A moment bootstrap for the t–J–V model on a chain with 8-rings and six sites per cell at n = 2/3

Spin-½ electrons move on an infinite one-dimensional lattice with sites A, B, C, D, E and F in each cell, and the operators c are projected so that no site is doubly occupied. Each cell's bonds, with the far end's cell offset in brackets, are of three types:
  α: A–B, C–F
  β: B–D, E–F, A–D(1), E–C(1)
  γ: D–E
Coordination numbers are 2 for A, B, C and F, and 3 for D and E.

  H = Σ_bonds [−t T_ij + V n_i n_j + J(S_i·S_j − (1/4) n_i n_j)],

with T_ij = Σ_σ (c†_iσ c_jσ + h.c.), n_i = n_i↑ + n_i↓ and S_i the spin at i. Here t = 1, V = 2 and J = 2. There are n = 2/3 electrons per site, or 4 per cell, and e is the ground-state energy per site. Which families of operators raise the lower bound on e most?

Bounds on e are rounded outwards (lower ones down, upper ones up). Gaps and percentages come from the rounded bounds.

For any operators O_a, the matrix ⟨O_a† O_b⟩ is positive semidefinite. The expectation values (moments) of a ground state averaged over the symmetries of H obey this. So the least energy of all symmetric moments that do, and that have the given density, is a lower bound, which a sum of squares certifies. Sites are named by position, so B1 is site B of cell 1. The equations of motion
  [c↑(A0), H] = −[c↑(B0) + c↑(D1)] + 1.5 [n(B0) + n(D1)] c↑(A0) + ([S(B0) + S(D1)]·σ c(A0))↑ + 0.5 n(A0) [c↑(B0) + c↑(D1)] − (S(A0)·σ [c(B0) + c(D1)])↑,
  [c↑(D1), H] = −[c↑(A0) + c↑(B1) + c↑(E1)] + 1.5 [n(A0) + n(B1) + n(E1)] c↑(D1) + ([S(A0) + S(B1) + S(E1)]·σ c(D1))↑ + 0.5 n(D1) [c↑(A0) + c↑(B1) + c↑(E1)] − (S(D1)·σ [c(A0) + c(B1) + c(E1)])↑
suggest which O to try, with σ the Pauli matrices.

Positive density matrices on single bonds, kept throughout, give e ≥ −0.8048. At that optimum the amplitudes g = ⟨c†_i↑ c_j↑⟩ around site D have Σg² = 2 × 0.177² + 0.250² ≈ 0.125, within Pauli's limit ⟨n↑⟩(1 − ⟨n↑⟩) = 0.250 × 0.750 ≈ 0.188. Operators are taken from windows: those of radius 0 to 7, counted in bonds, around the sites A0 B0 hold 2, 4, 8, 14, 18, 22, 26 and 30 sites. Taking as O every c_i and c†_i in the largest window gives −0.8014. That optimum has Σg² = 2 × 0.176² + 0.220² ≈ 0.110. The site is empty, spin up or spin down with probabilities 0.440, 0.280 and 0.280, and Cauchy–Schwarz limits Σg² to 0.440 × 0.280 ≈ 0.123. With windows of radius 0, 1, 2, 3, 5 and 7 this bound is −0.8048, −0.8048, −0.8033, −0.8016, −0.8015 and −0.8014.

Upper bounds come from trial states. Uncorrelated sites, filled at random, have energy 7/9. A Fermi sea with one fixed spin direction on each site (hardly any net spin) gives e ≤ 0.0205. Matrix-product states of bond dimension 16, 40 and 100 give e ≤ −0.3237, −0.3492 and −0.3532. A gap is the distance from a lower bound to −0.3532, relative to the energy 7/9 + 0.3532 ≈ 1.1310 gained over the uncorrelated sites.

Each round now tries every remaining family and keeps the best. One-site operators fill the window of radius 3, and the others that of radius 2, which has 7 bonds. Here a pair i, j is a bond; a triple i, j, k is any three connected sites; l is two bonds from i; ñ_i = n_i − 2/3. Adjoints and all spin components are included. The 4-site ρ is the density matrix of the sites A0 B0 D0 E0. A ground state also has ⟨[H, O]⟩ = 0, which is tried for number-conserving O of low degree whose equation needs no new moments. Trials above a size limit were skipped. Each entry is the rise of the rounded lower bound, in percent of the distance 0.4482 from −0.8014 to the upper bound, and 0 stands for anything under 0.05.
family | new moments at first | round 1 | round 2 | round 3 | round 4 | round 5
{n_i, S_i, c†_i c_j} | 140 | 34.4 | 6.4 | 0.8 | 0 | 0
c_i c_j | 22 | 0 | 0.2 | 0 | 0 | 0
ñ_i c_j | 146 | 19.4 | 14.7 | kept | kept | kept
S_i c_j | 177 | 55.3 | kept | kept | kept | kept
S_i S_j | 30 | 0 | 0 | 0 | 0 | 0
c†_i c_j c_k | 835 | 10.5 | 12.2 | not tried | not tried | not tried
c_i c_j c_k | 111 | 0 | 0 | 1.3 | 0.1 | 0
S_i c_l | 249 | 0.1 | 5.7 | 10.2 | kept | kept
4-site ρ | 92 | 45.4 | 11.0 | 6.2 | 1.3 | kept
⟨[H, O]⟩ = 0 | 0 | no equations | no equations | 0.3 | 0 | 0.1
Once S_i c_j is in, the gain from S_i c_l grows from 0.1% to 5.7%. Most of what 4-site ρ offered in round 1 is also supplied by S_i c_j. Most of what {n_i, S_i, c†_i c_j} offered in round 1 is also supplied by S_i c_j.

In the ladder each row adds to those above it. The last columns are some uncertified means at one optimum. Sums and limits use their unrounded values.
added | moments | largest matrix | seconds for this solve alone | lower bound | gap | T_ij on α | T_ij on β | S_i·S_j on β | T_ij on γ | n_i n_j on γ | Σg² | its Cauchy–Schwarz limit
bonds only | 11 | 2 | <0.1 | −0.8048 | 40% | 0.500 | 0.707 | −0.188 | 0.999 | 0.001 | 0.125 | 0.125
c_i | 65 | 30 | <0.1 | −0.8014 | 40% | 0.560 | 0.702 | −0.210 | 0.881 | 0.119 | 0.110 | 0.123
S_i c_j | 242 | 44 | <0.1 | −0.5535 | 18% | 0.441 | 0.552 | −0.167 | 0.562 | 0.043 | 0.058 | 0.125
ñ_i c_j | 440 | 58 | 0.1 | −0.4878 | 12% | 0.448 | 0.526 | −0.176 | 0.486 | 0.183 | 0.049 | 0.124
S_i c_l | 827 | 74 | 0.5 | −0.4422 | 7.9% | 0.421 | 0.522 | −0.152 | 0.438 | 0.153 | 0.046 | 0.125
4-site ρ | 856 | 74 | 0.5 | −0.4365 | 7.4% | 0.422 | 0.524 | −0.150 | 0.436 | 0.160 | 0.046 | 0.125
⟨[H, O]⟩ = 0 | 856 | 74 | 0.5 | −0.4359 | 7.3% | 0.429 | 0.517 | −0.150 | 0.442 | 0.157 | 0.046 | 0.125

From the bound −0.4359 after round 5, leaving out c_i costs 0.0909; S_i c_j costs 0.0882; ñ_i c_j costs 0.0409; S_i c_l costs 0.0236; 4-site ρ costs 0.0061; ⟨[H, O]⟩ = 0 costs 0.0006.

The gap 0.0827 of the best bound splits among the terms of H by the difference of their uncertified means:
term | coefficient per site | mean in the bound | in the best trial state | part of the gap
T_ij on α bonds | −1/3 | 0.4294 | 0.2705 | 0.0530
S_i·S_j on α bonds | 2/3 | −0.3276 | −0.4313 | −0.0691
n_i n_j on α bonds | 0.5 | 0.4915 | 0.6210 | 0.0648
T_ij on β bonds | −2/3 | 0.5171 | 0.5612 | −0.0294
S_i·S_j on β bonds | 4/3 | −0.1501 | −0.0819 | 0.0909
n_i n_j on β bonds | 1 | 0.2800 | 0.2251 | −0.0549
T_ij on γ bonds | −1/6 | 0.4424 | 0.2878 | 0.0258
S_i·S_j on γ bonds | 1/3 | −0.0626 | −0.0205 | 0.0140
n_i n_j on γ bonds | 0.25 | 0.1573 | 0.1078 | −0.0124

Result: −0.4359 ≤ e ≤ −0.3532, a gap of 7.3%. The best mean-field energy found, 0.0205, is too high by 0.3737 to 0.4564.